28 strictly correlated electrons in a power-law cloud

In continuous three-dimensional space, 28 electrons have a density ρ ∝ (1 + r²/4)⁻⁵. Pairs at distance d repel with w = exp(−d/2)/d. V is the least mean repulsion of any plan, a joint distribution of the 28 positions with density ρ.

Bounds on V are rounded outwards (lower ones down, upper ones up), and percentages come from the printed numbers unless stated otherwise.

A first bound uses only ∫r²ρ = 28·2.4 = 67.2. As Σ_{i<j} d² = 28Σ|r_i|² − |Σr_i|², the mean d² of the 378 pairs is at most (2/27)·67.2 ≈ 4.98, and since w is falling and convex in d², V is at least 378 times w at that d²: V ≥ 55.

Upper bounds. The mean number N(r) within r is 1, 2, … at r = 0.389, 0.501, 0.586, 0.658, 0.723, 0.783, 0.840, 0.895, 0.949, 1.00, 1.06, 1.11, 1.17, 1.22, 1.28, 1.34, 1.41, 1.47, 1.55, 1.63, 1.72, 1.82, 1.93, 2.07, 2.25, 2.51, 2.94. Cut ρ into 2800 thin shells of equal weight, deal them into 100 equally likely configurations, optimize each one's angles and rotate it at random. Placing electrons at N(r) = t, 1 + t, 2 + t, … for 0 < t < 1 gives V ≤ 108.251, the zigzag t, 2 − t, 2 + t, 4 − t, 4 + t, … gives 108.171, and annealing the deal gives 108.079 (43 s).

Lower bounds. Suppose w ≥ g = u(r) + u(r′) + Σ_{l≤L} K_l(r, r′) P_l(cos θ) at all radii and mutual angles θ, where each kernel K_l is positive semidefinite. Summed over all pairs and self-pairs, its term is a sum of squared multipole moments, which average at least those of ρ (zero for l > 0). So V ≥ 27∫ρu + ½∬ρρK₀ − ½Σ∫ρK_l(r, r). A semidefinite program finds g in 22 radial splines, and interval arithmetic checks it everywhere, lowering it slightly where needed. Gaps to the best plan are relative to its repulsion:
L | unknowns | V ≥ | gap | time | g at r = r′ = 1.2
0 | 253 | 54.440 | 50% | 5 s | 0.126
1 | 506 | 91.249 | 16% | 8 s | 0.252 + 0.215 cos θ
2 | 759 | 101.064 | 6.5% | 12 s | 0.300 + 0.286 cos θ + 0.112 P₂
3 | 1012 | 105.992 | 1.9% | 18 s | 0.337 + 0.356 cos θ + 0.195 P₂ + 0.078 P₃
4 | 1265 | 107.382 | 0.64% | 24 s | 0.355 + 0.395 cos θ + 0.247 P₂ + 0.122 P₃ + 0.040 P₄
6 | 1771 | 107.871 | 0.19% | 34 s | 0.371 + 0.428 cos θ + 0.292 P₂ + 0.166 P₃ + 0.077 P₄ + 0.027 P₅ + 0.005 P₆
8 | 2277 | 107.885 | 0.18% | 51 s | 0.370 + 0.427 cos θ + 0.292 P₂ + 0.166 P₃ + 0.076 P₄ + 0.027 P₅ + 0.004 P₆
Terms of g under 0.0005 in size are left out.

So 107.885 ≤ V ≤ 108.079. What follows is uncertified. In the best plan, multipole fluctuations account for 5% of the unrounded gap (l = 1), 5% (l = 2), 3% (l = 3), 6% (l = 4), 4% (l = 5) and 5% (l = 6). The rest is any other l, w − g on the plan's pairs, and discretization.

The bound's derivative approximates the Kantorovich potential v = δV/δρ; a trap −v would balance the repulsion. The last three columns are averages over the best plan, for an electron at r and for the count within r:
r | N(r) | ρ | v − v(4.1) | outward force | distance to nearest neighbour | count's variance
0.22 | 0.20 | 4.3 | 14.1 | 3.2 | 0.70 | 0.2
0.32 | 0.58 | 4.0 | 13.7 | 4.5 | 0.72 | 0.2
0.63 | 3.59 | 2.8 | 11.9 | 7.0 | 0.71 | 0.6
0.81 | 6.47 | 2.1 | 10.6 | 7.5 | 0.75 | 0.5
0.98 | 9.58 | 1.5 | 9.29 | 7.4 | 0.81 | 1.1
1.1 | 11.81 | 1.2 | 8.42 | 7.1 | 0.84 | 1.0
1.3 | 15.33 | 0.78 | 7.07 | 6.4 | 0.92 | 0.9
1.5 | 18.37 | 0.49 | 5.86 | 5.6 | 1.0 | 1.8
1.8 | 21.85 | 0.23 | 4.36 | 4.4 | 1.2 | 0.6
2.1 | 24.17 | 0.11 | 3.20 | 3.4 | 1.4 | 1.2
3.3 | 27.42 | 0.0064 | 0.697 | 1.2 | 2.3 | 0.3
4.1 | 27.81 | 0.0012 | 0 | 0.63 | 3.0 | 0.2

How closely the rounded series for g follow w at r = r′ = 1.2 (rounded and not yet lowered, they can slightly exceed it):
θ | w | L = 2 | L = 4 | L = 8
15° | 2.729 | 0.677 | 1.084 | 1.247
30° | 1.180 | 0.618 | 0.892 | 0.970
45° | 0.688 | 0.530 | 0.658 | 0.674
60° | 0.457 | 0.429 | 0.457 | 0.456
75° | 0.330 | 0.329 | 0.322 | 0.327
90° | 0.252 | 0.244 | 0.247 | 0.251
105° | 0.203 | 0.181 | 0.202 | 0.202
120° | 0.170 | 0.143 | 0.168 | 0.170
150° | 0.135 | 0.122 | 0.129 | 0.135
180° | 0.125 | 0.126 | 0.125 | 0.122

Each program's dual is a relaxed pair distribution. In any plan 28 + 2⟨Σ_{i<j} P_l(cos θ)⟩ is a mean square, but these distributions need to keep it nonnegative only for l ≤ L:
l | L = 2 | L = 4 | L = 8 | plan
1 | 0.3 | 0.1 | 0.1 | 0.2
2 | 0.4 | 1.5 | 1.3 | 1.6
3 | −351 | 0.8 | 1.7 | 0.8
4 | 269 | 8 | 5 | 5
5 | 17 | −161 | 17 | 17
6 | 253 | 189 | 7 | 11